Quantum Max Cut on a graph with 6 vertices and 9 edges, with weights

On 6 qubits, hᵢⱼ = (1 − SWAPᵢⱼ)/2 projects on a singlet. Bound the top eigenvalue λ of Σ w hᵢⱼ over the 9 edges:
w = 2 on 3–4, 3–5, 4–5, 5–6
w = 1 on 1–2, 1–4, 2–3, 2–5, 4–6

Bounds are rounded outwards (lower ones down, upper ones up). Percentages come from the printed bounds, and the share of λ that the matching achieves is rounded down.

Any state's score bounds λ from below. A maximum cut, {1,3,6} | {2,4,5}, misses 2–5, 4–5, and scores 10/2 as a product state. Singlets on the matching 1–2, 3–4, 5–6 leave 1/4 on the other edges, and score 5 + 8/4 = 7.

From above, a star of d edges has Σh ≤ (d+1)/2, so the positive parts of 2⟨h⟩ − 1 form a fractional matching. Its dual, yᵢ + yⱼ ≥ w with y = 2 on {4,5} and 1 on {2} (0 elsewhere), gives λ ≤ (13 + 5)/2 = 9.

Squares of Hermitian operators are nonnegative, and expand by h² = h and {hᵢⱼ, hᵢₖ} = (hᵢⱼ + hᵢₖ − hⱼₖ)/2.
  (4 − 3h₁₂ − 2h₁₄)² = 16 − 12h₁₂ − 9h₁₄ − 3h₂₄, weight 12
  (5 − 2(h₂₃ + h₃₅) − 4h₃₄)² = 25 − 10(h₂₃ + h₃₅) − 16h₃₄ − 4(h₂₄ + h₄₅) − 2h₂₅, weight 12
  (3 − 2(h₁₄ + h₃₄))² = 9 − 6(h₁₄ + h₃₄) − 2h₁₃, weight 6
  (5 − 2(h₂₅ + h₃₅) − h₄₅ − 3h₅₆)² = 25 − 10(h₂₅ + h₃₅) − 5.5h₄₅ − 13.5h₅₆ − 2h₂₃ − (h₂₄ + h₃₄) − 3(h₂₆ + h₃₆) − 1.5h₄₆, weight 12
  (3 − 2(h₃₄ + h₃₅ + h₄₅))² = 9 − 6(h₃₄ + h₃₅ + h₄₅), weight 8
  (3 − 2(h₄₅ + h₄₆ + h₅₆))² = 9 − 6(h₄₅ + h₄₆ + h₅₆), weight 21
The weighted sum is ≥ 0, with constant 12×16 + 12×25 + 6×9 + 12×25 + 8×9 + 21×9 = 1107. Dropping non-edges, each coefficient of −h should reach 144w:
  1–2: 12×12 = 144
  1–4: 12×9 + 6×6 = 144
  2–3: 12×10 + 12×2 = 144
  2–5: 12×2 + 12×10 = 144
  3–4: 12×16 + 6×6 + 12×1 + 8×6 = 288
  3–5: 2×12×10 + 8×6 = 288
  4–5: 12×4 + 12×5.5 + 8×6 + 21×6 = 288
  4–6: 12×1.5 + 21×6 = 144
  5–6: 12×13.5 + 21×6 = 288
So λ ≤ 1107/144 = 7.6875.

Diagonalization certifies 7.42786 ≤ λ ≤ 7.42787. Measured from the lower end, the stars are 21% off and these squares 3.5%. At level k of a hierarchy, a semidefinite program finds the best sum of squares of degree-k polynomials in Paulis or swaps:
  Pauli level 1 (15 moments): λ ≤ 9.2186, 24% off
  swap level 1 (60 moments): λ ≤ 7.42825, 0.0053% off
  Pauli level 2 (60 moments): λ ≤ 7.42787, <0.001% off
  swap level 2 (75 moments, 0.1 s): λ ≤ 7.42787, <0.001% off

Total spin 3 scores 0. For each lower total spin S, the top eigenvalue, and its bound from swap level 1 with ⟨hS²⟩ = S(S+1)⟨h⟩ imposed:
  S = 2, irrep [5,1], dimension 6 − 1 = 5: 4.513; bound 4.514
  S = 1, irrep [4,2], dimension 15 − 6 = 9: 6.532; bound 6.558
  S = 0, irrep [3,3], dimension 20 − 15 = 5: 7.428; bound 7.428
Only S = 0 has a bound reaching λ.

By the printed squares alone, the matching achieves 7/7.6875 ≥ 91.0% of λ.